A donor and its image at an impenetrable interface

Let r₁ and r₂ be the distances from z = −5 and z = 5 on the axis. An electron is kept to z > 0, with ψ = 0 on the boundary and H = −½∇² − 0.25/r₁ − 1/r₂ (its own image is neglected), in effective atomic units. Enclose E, the lowest level with L_z = 1, in the 3D continuum.

Bounds are rounded outwards (lower ones down, upper ones up), as are the least and greatest ratios before they are added. Gaps come from the printed numbers.

Removing the wall and merging the charges gives E ≥ −25/128. Dropping the image and moving the wall up to the nucleus instead gives E ≤ −1/18.

With ξ, η = (r₁ ± r₂)/10 and ψ = (x + iy) f(ξ)g(η), 2r₁r₂(H − ε)ψ/ψ = α(ξ) + β(η), where
  αf = (1 − ξ²)f″ − 4ξf′ − (50εξ² + 12.5ξ)f,
  βg = (η² − 1)g″ + 4ηg′ + (50εη² − 7.5η)g.
For positive f and g that vanish at the wall, min α + min β ≥ 0 proves E ≥ ε, and max α + max β ≤ 0 proves E ≤ ε, since (H − ε)ψ/ψ then has one sign (Barta). Write ε = −p²/50. Put t = (ξ − 1)/(ξ + 1) in f and η = 1 − t in g, with derivatives in t from now on. The form f = e^(−pξ)(ξ + 1)^σ u(t), with σ = 6.25/p − 2, keeps α bounded. When a quotient's numerator and denominator are expanded in t^j(1 − t)^(n − j), it is a weighted mean of the ratios of their coefficients.

At p = 2.67:
  71289αu = −(71289t − 142578t² + 71289t³)u″ − (142578 − 855350.52t − 48594t²)u′ + (329872.1721 − 32578t)u,
  u = 16 + t,
  α = (5135376.7536 + 663974.6921t + 16016t²)/[71289(16 + t)],
  with ratios 5135376.7536/1140624 ≈ 4.502, 10934728.1993/2352537 ≈ 4.648, 5815367.4457/1211913 ≈ 4.799.
  βg = −(2t − t²)g″ − (4 − 4t)g′ − (14.6289 − 21.7578t + 7.1289t²)g, and a finite β needs g″(1) = 0,
  g = (1 − t)(28 − 43t + 43t² − 27t³ + 13t⁴ − 4t⁵ + t⁶) = 28 − 71t + 86t² − 70t³ + 40t⁴ − 17t⁵ + 5t⁶ − t⁷,
  β = (−125.6092 + 206.2611t − 256.2373t² + 285.1084t³ − 296.179t⁴ + 221.8473t⁵ − 124.3358t⁶ + 50.2734t⁷ − 7.1289t⁸)/(28 − 43t + 43t² − 27t³ + 13t⁴ − 4t⁵ + t⁶),
  with ratios −125.6092/28 ≈ −4.486, −798.6125/181 ≈ −4.412, −2329.4672/526 ≈ −4.429, −3954.9475/896 ≈ −4.414, −4287.702/978 ≈ −4.384, −3051.5074/701 ≈ −4.353, −1413.9179/323 ≈ −4.377, −390.5/88 ≈ −4.438, −46/11 ≈ −4.182.
Since 4.50 − 4.49 > 0, E ≥ −0.14258.

At p = 2.64:
  4356αu = −(4356t − 8712t² + 4356t³)u″ − (8712 − 51510.36t − 3201t²)u′ + (18707.9376 − 2188.5625t)u,
  u = 22 + t,
  α = (402862.6272 + 22069.9226t + 1012.4375t²)/[4356(22 + t)],
  with ratios 402862.6272/95832 ≈ 4.204, 827795.177/196020 ≈ 4.223, 425944.9873/100188 ≈ 4.251.
  βg = −(2t − t²)g″ − (4 − 4t)g′ − (14.4696 − 21.4392t + 6.9696t²)g,
  g = (1 − t)(33 − 51t + 53t² − 37t³ + 21t⁴ − 8t⁵ + 2t⁶) = 33 − 84t + 104t² − 90t³ + 58t⁴ − 29t⁵ + 10t⁶ − 2t⁷,
  β = (−141.4968 + 197.4432t − 138.2848t² + 39.1024t³ − 90.5008t⁴ + 199.8552t⁵ − 206.8144t⁶ + 98.6352t⁷ − 13.9392t⁸)/(33 − 51t + 53t² − 37t³ + 21t⁴ − 8t⁵ + 2t⁶),
  with ratios −141.4968/33 ≈ −4.288, −934.5312/213 ≈ −4.387, −2718.0928/620 ≈ −4.384, −4568.12/1058 ≈ −4.318, −4963.5248/1156 ≈ −4.294, −3550.1288/829 ≈ −4.282, −1649.1048/382 ≈ −4.317, −461.5/104 ≈ −4.438, −56/13 ≈ −4.308.
Since 4.26 − 4.28 < 0, E ≤ −0.13939.

Polynomials fitted to flatten α and β do better, and are checked exactly. Numerical solutions guide the fits and each ε. The ranges are taken at ε ≈ E, and gaps are relative to the free level's binding 1/8 for charge 1.
degree | range of α | range of β | lower | upper | relative gap | seconds
2 | 3.1e-5 | 15 | −0.40 | −0.05 | 2.8 | 0.2
3 | 7.3e-7 | 2.0 | −0.174 | −0.135 | 0.31 | 0.2
4 | 2.7e-8 | 1.5 | −0.154 | −0.132 | 0.18 | 0.2
6 | 9.9e-11 | 0.050 | −0.14128 | −0.14064 | 0.0051 | 0.2
8 | 7.3e-13 | 0.0019 | −0.140978 | −0.140953 | 2.0e-4 | 0.2
11 | 8.3e-15 | 1.6e-5 | −0.14096559 | −0.14096538 | 1.7e-6 | 0.2
15 | 8.0e-15 | 2.4e-8 | −0.14096548749 | −0.14096548717 | 2.6e-9 | 0.3
α and β approach the separation constants 4.380 and −4.380 (uncertified).

Varying the nucleus's z:
nucleus's z | lower | upper
3.5 | −0.13557 | −0.13556
4.5 | −0.14007 | −0.14006
5 | −0.14097 | −0.14096
7 | −0.14056 | −0.14055